Concavity between exact solutions for a sextic potential on the half-line

(a) A particle on the half-line x > 0, with ψ(0) = 0, has H = −d²/dx² + V with V = 9x⁶/4 + 3x⁴ − 14x² (ħ²/2m = 1). E₀ is its lowest energy. Enclose E₀ using nearby potentials whose lowest states are known in closed form.
(b) As in (a), with V = 4x⁶ + 4x⁴ − 19x².

Bounds, including those on roots, are rounded outwards (lower ones down, upper ones up). Gaps and percentages come from the rounded numbers as printed.

(a) Writing ψ = xf(x) makes f a radial function in 3 dimensions, with ∇²f = f″ + 2f′/x and weight x².

Let λ be the coefficient of x² in V, here −14. The lowest level E(λ) is a minimum of linear functions, so it is concave. With φ = e^(−3x⁴/8 − x²/2),
  Hφ = [(λ + 13/2)x² + 3]φ
  H(x²φ) = [(λ + 25/2)x⁴ + 7x² − 6]φ
  H(x⁴φ) = [(λ + 37/2)x⁶ + 11x⁴ − 20x²]φ
  H(x⁶φ) = [(λ + 49/2)x⁸ + 15x⁶ − 42x⁴]φ
At λ = −6N − 13/2, H keeps polynomials of degree N in x², times φ. The N + 1 eigenfunctions so found have at most N nodes in x > 0, so they are the lowest.

N = 0, λ = −13/2: E = 3.

N = 1, λ = −25/2: the matrix [[3, −6], [−6, 7]] has the characteristic polynomial E² − 10E − 15, with lowest root 5 − 2√10, between −1.3246 and −1.3245.

N = 2, λ = −37/2: the matrix [[3, −6, 0], [−12, 7, −20], [0, −6, 11]] has the characteristic polynomial E³ − 21E² − 61E + 921, with lowest root between −6.9364 and −6.9363.

N = 3, λ = −49/2: the matrix [[3, −6, 0, 0], [−18, 7, −20, 0], [0, −12, 11, −42], [0, 0, −6, 15]] has the characteristic polynomial E⁴ − 36E³ − 154E² + 7452E − 3231, with lowest root between −14.0266 and −14.0265.

The chord from N = 1 to 2 lies under the curve, so E₀ ≥ (3/4)(−1.3246) + (1/4)(−6.9364) ≥ −2.7276. The chord from N = 3 to 2, continued, lies over it: E₀ ≤ (7/4)(−6.9363) − (3/4)(−14.0266) ≤ −1.6185. The chord from N = 0 to 1, continued, lies over it: E₀ ≤ (5/4)(−1.3245) − (1/4)(3) ≤ −2.4056.

A rough trial state does no better. Take f = (1 + 5x²)φ with φ = e^(−15x²/8), so that f′/φ = 25x/4 − 75x³/4. Averaging over the normalized φ², ⟨xⁿ⁺²⟩/⟨xⁿ⟩ = 2(n + 3)/15, so ⟨x²⟩ = 2/5, ⟨x⁴⟩ = 4/15, ⟨x⁶⟩ = 56/225, ⟨x⁸⟩ = 112/375 and ⟨x¹⁰⟩ = 2464/5625. Then
  norm = ⟨25x⁴ + 10x² + 1⟩ = 20/3 + 4 + 1 = 35/3
  kinetic = ⟨5625x⁶/16 − 1875x⁴/8 + 625x²/16⟩ = 175/2 − 125/2 + 125/8 = 325/8
  potential = ⟨225x¹⁰/4 + 195x⁸/2 − 1271x⁶/4 − 137x⁴ − 14x²⟩ = 616/25 + 728/25 − 17794/225 − 548/15 − 28/5 = −15178/225
and E₀ ≤ (325/8 − 15178/225)/(35/3) < −2.2999.

So −2.7276 ≤ E₀ ≤ −2.4056, a gap of 5.2% of the zero-point energy (6.19). Numerically (uncertified) E₀ ≈ −2.59554. On the same scale the lower bound misses it by 2.1%, and the upper bounds −1.6185, −2.4056 and −2.2999 by 16%, 3.1% and 4.8%.

(b) Let λ be the coefficient of x² in V, here −19. With φ = e^(−x⁴/2 − x²/2),
  Hφ = [(λ + 9)x² + 3]φ
  H(x²φ) = [(λ + 17)x⁴ + 7x² − 6]φ
  H(x⁴φ) = [(λ + 25)x⁶ + 11x⁴ − 20x²]φ
  H(x⁶φ) = [(λ + 33)x⁸ + 15x⁶ − 42x⁴]φ
At λ = −8N − 9, H keeps polynomials of degree N in x², times φ.

N = 0, λ = −9: E = 3.

N = 1, λ = −17: the matrix [[3, −6], [−8, 7]] has the characteristic polynomial E² − 10E − 27, with lowest root 5 − 2√13, between −2.2112 and −2.2111.

N = 2, λ = −25: the matrix [[3, −6, 0], [−16, 7, −20], [0, −8, 11]] has the characteristic polynomial (E + 9)(E² − 30E + 145), with lowest root −9.

N = 3, λ = −33: the matrix [[3, −6, 0, 0], [−24, 7, −20, 0], [0, −16, 11, −42], [0, 0, −8, 15]] has the characteristic polynomial E⁴ − 36E³ − 354E² + 10668E + 6633, with lowest root between −17.5551 and −17.555.

The chord from N = 1 to 2 lies under the curve, so E₀ ≥ (3/4)(−2.2112) + (1/4)(−9) ≥ −3.9084. The chord from N = 3 to 2, continued, lies over it: E₀ ≤ (7/4)(−9) − (3/4)(−17.5551) ≤ −2.5836. The chord from N = 0 to 1, continued, lies over it: E₀ ≤ (5/4)(−2.2111) − (1/4)(3) ≤ −3.5138.

A rough trial state does no better. Take f = (1 + 8x²)φ with φ = e^(−2x²), so that f′/φ = 12x − 32x³. Averaging over the normalized φ², ⟨xⁿ⁺²⟩/⟨xⁿ⟩ = (n + 3)/8, so ⟨x²⟩ = 3/8, ⟨x⁴⟩ = 15/64, ⟨x⁶⟩ = 105/512, ⟨x⁸⟩ = 945/4096 and ⟨x¹⁰⟩ = 10395/32768. Then
  norm = ⟨64x⁴ + 16x² + 1⟩ = 15 + 6 + 1 = 22
  kinetic = ⟨1024x⁶ − 768x⁴ + 144x²⟩ = 210 − 180 + 54 = 84
  potential = ⟨256x¹⁰ + 320x⁸ − 1148x⁶ − 300x⁴ − 19x²⟩ = 10395/128 + 4725/64 − 30135/128 − 1125/16 − 57/8 = −10101/64
and E₀ ≤ (84 − 10101/64)/22 = −4725/1408 < −3.3558.

So −3.9084 ≤ E₀ ≤ −3.5138, a gap of 5.4% of the zero-point energy (7.27). Numerically (uncertified) E₀ ≈ −3.74804. On the same scale the lower bound misses it by 2.2%, and the upper bounds −2.5836, −3.5138 and −3.3558 by 16%, 3.2% and 5.4%.